Three proposed lower bounds for one electron and charges 3/4 and 3/4 at R = 4.4

In atomic units and in the continuum, h = −∇²/2 − 3/(4r₁) − 3/(4r₂), with the centres fixed 4.4 apart. E is its lowest level.
Test these claims.
(a) The 1s orbital of the first centre is that atom's exact ground state, so perturbing it to first order gives E ≥ −9/32 − (3/4)·(1 − 4.3·e^(−6.6))/4.4.
(b) Give the centres 2/3 and 1/3 of the kinetic energy: E ≥ −(9/32)/(2/3) − (9/32)/(1/3).
(c) Each centre binds the electron by at most its own 1s energy, so E ≥ −9/32 − 9/32.

Final and intermediate bounds are rounded outwards (lower ones down, upper ones up) unless marked otherwise, with their coefficients and those of P rounded in the safe direction. Gaps come from the printed bounds.

1. A bound that holds. Put ξ = (r₁ + r₂)/4.4, η = (r₂ − r₁)/4.4, x = η² and ψ = (ξ + c)^σ·e^(−pξ)P(x), with σ = 6.6/(2p) − 1. Then hψ/ψ + 2p²/4.4² = (GP/P − f)/(2r₁r₂), where y = 1/(ξ + c),
f = σ[2pc + σ + 1 − 2(p(c² − 1) + cσ)y + (σ − 1)(c² − 1)y²] and GP = (1 − x)(p²P − 2P′ − 4xP″) + 4xP′.
By Barta's inequality, P > 0 and GP ≥ P·max f prove that h is at least −2p²/R², with R the distance between the centres. P comes from the power series, and a polynomial is nonnegative on [0, 1] if its coefficients' running sums are.
At p = 2.2, σ = 6.6/4.4 − 1 = 0.5, and c = 0.9 gives f ≤ 2.73 − 0.032y + 0.048y² ≤ 2.73 for 0 < y ≤ 1/1.9.
P = 1 + 1.05x + 0.3x² has GP − 2.73P = 0.01 + 0.0755x + 1.551x² − 1.452x³, with running sums 0.01, 0.0855, 1.6365, 0.1845.
So E ≥ −2·2.2²/4.4² = −0.5.

2. A trial state. Take e^(−2ξ)Y with Y = 1 + 1.2η². The volume element is (ξ² − η²)dξ dη. So for charges Z₁ and Z₂ and a decay rate w in ξ, ⟨h⟩ = 2⟨w²(ξ² − 1) + (1 − η²)Y′²/Y² − R(Z₁ + Z₂)ξ − R(Z₁ − Z₂)η⟩/(R²⟨ξ² − η²⟩), with separate averages over ξ and η. The weight e^(−4ξ) on ξ > 1 gives ⟨ξ⟩ = 5/4 and ⟨ξ²⟩ = 13/8. Also
Y² = 1 + 2.4η² + 1.44η⁴ and (1 − η²)Y′² = 5.76η² − 5.76η⁴.
The weight Y² has mean 2.088 on |η| < 1, and gives ⟨η²⟩ = 2675/5481 and ⟨(1 − η²)Y′²/Y²⟩ = 32/87. So
⟨h⟩ ≈ 2(2²·0.625 + 0.36782 − 6.6·1.25)/(4.4²(1.625 − 0.48805)), and ⟨h⟩ ≤ −0.4890.

3. The claims.
(a) comes to −0.4508 (rounded down), and is false: the trial state lies at least 0.0382 below it. E is concave in the second charge, so its tangent is an upper bound.
(b) comes to −1.2657 (rounded down), and is sound. The best share for the first is 1/2, which gives −9/8.
(c) comes to −0.5625. That's true, as E ≥ −0.5, but the argument fails. Each 1s energy uses the whole kinetic energy, and h has it only once.

Result: −0.5 ≤ E ≤ −0.489. Relative to the trial state's total binding, 0.489, the gaps are 2.2% (local energy) and 159% (claim (b)).